Barta and Temple with polynomials for a Coulomb-plus-linear potential in a ball

(a) A particle in the unit ball, with ψ = 0 on the boundary, has H = −∇² + V with V = 1/r − 4r (ħ²/2m = 1). E₀ is its lowest energy. Enclose E₀.
(b) As in (a), with V = 6/r − 4r.

Bounds are rounded outwards (lower ones down, upper ones up), the second level without V is rounded down, and energy variances are rounded up. Gaps and percentages come from the rounded numbers as printed.

(a) The ground state has no node, so work among radial states. Here ∇²ψ = ψ″ + 2ψ′/r, with weight r².

If ψ > 0 inside, Barta's inequality gives E₀ ≥ inf U, where U = Hψ/ψ.

For ψ = (1 − r)(1 + 2r/3) = 1 − r/3 − 2r²/3, Hψ = 5/(3r) + 11/3 − 14r/3 + 4r²/3 + 8r³/3, and
  r(1 − r)(3 + 2r)(U − 8) = 5 − 13r − 6r² + 20r³ + 8r⁴ = (r − 1/2)²(20 + 28r + 8r²) ≥ 0
so E₀ ≥ 8.

For ψ = (1 − r)(1 + 3r/2 − r²) = 1 + r/2 − 5r²/2 + r³, Hψ = 31/2 − 37r/2 − r² + 10r³ − 4r⁴, and
  (2 − r)(1 − r)(1 + 2r)(U − 46/5) = 63/5 − 231r/5 + 44r² + 8r³/5 − 8r⁴ = (r − 3/5)²[(1 − r)(16 + 8r) + 31/8] + (3481/200)(r − 33/59)² ≥ 0
so E₀ ≥ 46/5 = 9.2.

Without V the second level of this sector is 4π² > 39. As
  r(V + 3) = 1 + 3r − 4r² = (1 − r)(1 + 4r) ≥ 0
H's second level is E₁ ≥ 39 − 3 = 36 = ρ. If E₁ ≥ ρ, then (H − E₀)(H − ρ) ≥ 0, so a state of mean energy η < ρ and variance σ² gives Temple's bounds η − σ²/(ρ − η) ≤ E₀ ≤ η.

For ψ = 1 + r − 7r²/2 + 3r³/2, (H − 10)ψ = −1/r + 12 − 71r/2 + 65r²/2 − r³ − 6r⁴. Averaging over the normalized measure, ⟨rⁿ⟩ = 3/(n + 3). Then
  ‖ψ‖² = ⟨1 + 2r − 6r² − 4r³ + 61r⁴/4 − 21r⁵/2 + 9r⁶/4⟩ = 1 + 3/2 − 18/5 − 2 + 183/28 − 63/16 + 3/4 = 139/560
  (ψ, (H − 10)ψ) = ⟨−1/r + 11 − 20r − 93r²/2 + 695r³/4 − 174r⁴ + 185r⁵/4 + 39r⁶/2 − 9r⁷⟩ = −3/2 + 11 − 15 − 279/10 + 695/8 − 522/7 + 555/32 + 13/2 − 27/10 = 53/1120
  ‖(H − 10)ψ‖² = ⟨1/r² − 24/r + 215 − 917r + 8169r²/4 − 4639r³/2 + 3933r⁴/4 + 361r⁵ − 389r⁶ + 12r⁷ + 36r⁸⟩ = 3 − 36 + 215 − 2751/4 + 24507/20 − 4639/4 + 11799/28 + 1083/8 − 389/3 + 18/5 + 108/11 = 3413/9240
so η = 10 + (53/1120)/(139/560) = 2833/278 and σ² = (3413/9240)/(139/560) − (53/278)² < 1.46. Thus E₀ ≥ 2833/278 − 1.46/(36 − 2833/278) > 10.134.

So 10.134 ≤ E₀ ≤ 10.191, a gap of 0.57% of the kinetic energy (9.99). Numerically (uncertified) E₀ ≈ 10.1847. On the same scale the lower bounds 8.000, 9.200 and 10.134 miss it by 22%, 9.9% and 0.51%, and the upper by 0.063%.

(b) For ψ = (1 − r)(1 + 4r) = 1 + 3r − 4r², Hψ = 42 − 28r − 12r² + 16r³, and
  (1 − r)(1 + 4r)(U − 71/4) = 97/4 − 325r/4 + 59r² + 16r³ = 16r(r − 1/2)² + 75(r − 341/600)² + 119/4800 ≥ 0
so E₀ ≥ 71/4 = 17.75.

As
  r(V − 2) = 6 − 2r − 4r² = (1 − r)(6 + 4r) ≥ 0
H's second level is E₁ ≥ 39 + 2 = 41 = ρ.

For ψ = 1 + 4r − 8r² + 3r³, (H − 21)ψ = −2/r + 51 − 172r + 170r² − 31r³ − 12r⁴. Averaging over the normalized measure, ⟨rⁿ⟩ = 3/(n + 3). Then
  ‖ψ‖² = ⟨1 + 8r − 58r³ + 88r⁴ − 48r⁵ + 9r⁶⟩ = 1 + 6 − 29 + 264/7 − 18 + 3 = 5/7
  (ψ, (H − 21)ψ) = ⟨−2/r + 43 + 48r − 932r² + 2178r³ − 2012r⁴ + 710r⁵ + 3r⁶ − 36r⁷⟩ = −3 + 43 + 36 − 2796/5 + 1089 − 6036/7 + 1065/4 + 1 − 54/5 = −1/28
  ‖(H − 21)ψ‖² = ⟨4/r² − 204/r + 3289 − 18224r + 47048r² − 61594r³ + 38340r⁴ − 6412r⁵ − 3119r⁶ + 744r⁷ + 144r⁸⟩ = 12 − 306 + 3289 − 13668 + 141144/5 − 30797 + 115020/7 − 4809/2 − 3119/3 + 1116/5 + 432/11 = 3943/462
so η = 21 + (−1/28)/(5/7) = 419/20 and σ² = (3943/462)/(5/7) − (1/20)² < 12. Thus E₀ ≥ 419/20 − 12/(41 − 419/20) = 163219/8020 > 20.35.

So 20.35 ≤ E₀ ≤ 20.95, a gap of 5.4% of the kinetic energy (11.2). Numerically (uncertified) E₀ ≈ 20.766. On the same scale the lower bounds 17.75 and 20.35 miss it by 27% and 3.7%, and the upper by 1.6%.